Stark shift of methyl propargyl ether at 150 kV/cm

Treat methyl propargyl ether (SMILES C#CCOC), with the dihedral C–C–O–C near 180°, as a rigid rotor with principal axes a, b and c, ignoring nuclear spin and any torsion or inversion (whose tunnelling can average away a component of a real dipole). Its calculated dipole (B3LYP/def2-SVPD) is 0.8 D along the a axis and 1.31 D along the b axis. With no angular momentum about the field, a state is a function of the field's direction n = (x, y, z) in the frame (a, b, c). In GHz, with its rounded rotational constants, a coupling of 0.5034 per D·kV/cm and L = −i n×∇ on the unit sphere,

H = 29.4 L_x² + 2.4 L_y² + 2.28 L_z² − 60.4x − 98.9y.

Bound its lowest eigenvalue E, and how well 150 kV/cm orients the dipole. All claims are about this model, not about experiment.

Bounds, including derived ones and any figure marked "at least", are rounded outwards (lower ones down, upper ones up), and the field term's minimum is rounded down. Gaps and percentages come from the printed bounds.

The field term alone gives E ≥ −115.886. To use the kinetic energy, take Barta's bound E ≥ min Hψ/ψ with ψ = exp(k·n). The linear part of this local energy is (4.68k_x − 60.4)x + (31.68k_y − 98.9)y, when k_z = 0, and the rest is −29.4(n×k)_x² − 2.4(n×k)_y² − 2.28(n×k)_z². Cancelling the linear part, with k ≈ (12.9, 3.12, 0), proves E ≥ −687, worse than before. The better choice k = (1.4, 1.2, 0) has

Hψ/ψ ≈ −53.848x − 60.884y − 3.283x² + 7.661xy − 4.469y² − 47.04z².

Add 47.05(x² + y² + z² − 1), which is zero, and complete the squares:

43.77(x + 0.08752y − 0.6152)² + 42.25(y − 0.6648)² + 0.01z² − 82.285.

Done in exact fractions, this gives E ≥ −82.29.

From above, k = (2, 1.7, 0) has |⟨n⟩| = coth 2|k| − 1/(2|k|) = 0.80957, with |k| = 2.6249, and energy (0.80957/2.6249)(2.34·2² + 15.84·1.7² − 60.4·2 − 98.9·1.7). Hence E ≤ −72.1.

For a convergent ladder, keep the spherical harmonics up to J, and within the rest replace the field term by its minimum, about −115.886. That lowers H and leaves only shell J + 1 coupled; higher shells lie above 2.28(J + 2)(J + 3) − 115.886. At J = 0 the coupled levels solve E = −60.4²/[3(−111.2 − E)] − 98.9²/[3(−84.2 − E)], the rest of shell 1 lies at −84.1, and the bound is the least of all these.

J | lower | Ritz (upper) | gap/|E| | time
0 | −132 | 0 | 179% | 5 ms
1 | −118 | −56 | 84% | 5 ms
2 | −106 | −70 | 49% | 5 ms
3 | −89 | −73 | 22% | 6 ms
4 | −74.19 | −73.59 | 0.81% | 8 ms
5 | −73.714 | −73.686 | 0.038% | 8 ms
6 | −73.6976 | −73.6960 | 0.0022% | 10 ms
7 | −73.696813 | −73.696749 | 8.7×10⁻⁵% | 10 ms
8 | −73.696786 | −73.696783 | 4.1×10⁻⁶% | 20 ms

So the exponentials miss E by 12% from below and 2.2% from above, and the ladder passes them at J = 4 and J = 3. Second-order perturbation theory, −(60.4²/4.68 + 98.9²/31.68)/3 = −363, is too low by at least 280. Harmonic libration about the field, with quanta 22.99 and 71.51, gives half their sum less 115.886, or −68.64, too high by at least 5.0. Taken alone, the dipole along a gives [−44.781, −44.780] and the dipole along b gives [−54.398, −54.397]; their sum is too low by at least 25.

E is concave in the field, and its slope against the relative field is −√(60.4² + 98.9²)⟨cos⟩, for the angle between dipole and field. At 148.5 and 151.5 kV/cm it is at least −72.7817 and −74.6133, against at most −73.6967 midway. So (−72.7817 + 73.6967)/0.01 ≤ √(60.4² + 98.9²)⟨cos⟩ ≤ (−73.6967 + 74.6133)/0.01, and for methyl propargyl ether ⟨cos⟩ lies in [0.7895, 0.7910]. The last Ritz state has ⟨n⟩ = (0.577, 0.573, 0), uncertified, for a dipole along (0.521, 0.853, 0). The next eigenvalue of this H, 4.68 above E without a field, lies in [−52.76403, −52.76396] by the last row's matrices, which is 20.9327 to 20.9329 above it.

Gaps and ratios use the printed bounds unless stated. Intermediate decimals and uncertified values are each rounded from full precision, but the libration estimate uses the printed ones. The comparisons with E use the table's best bounds, which are tighter than the worked exponentials'.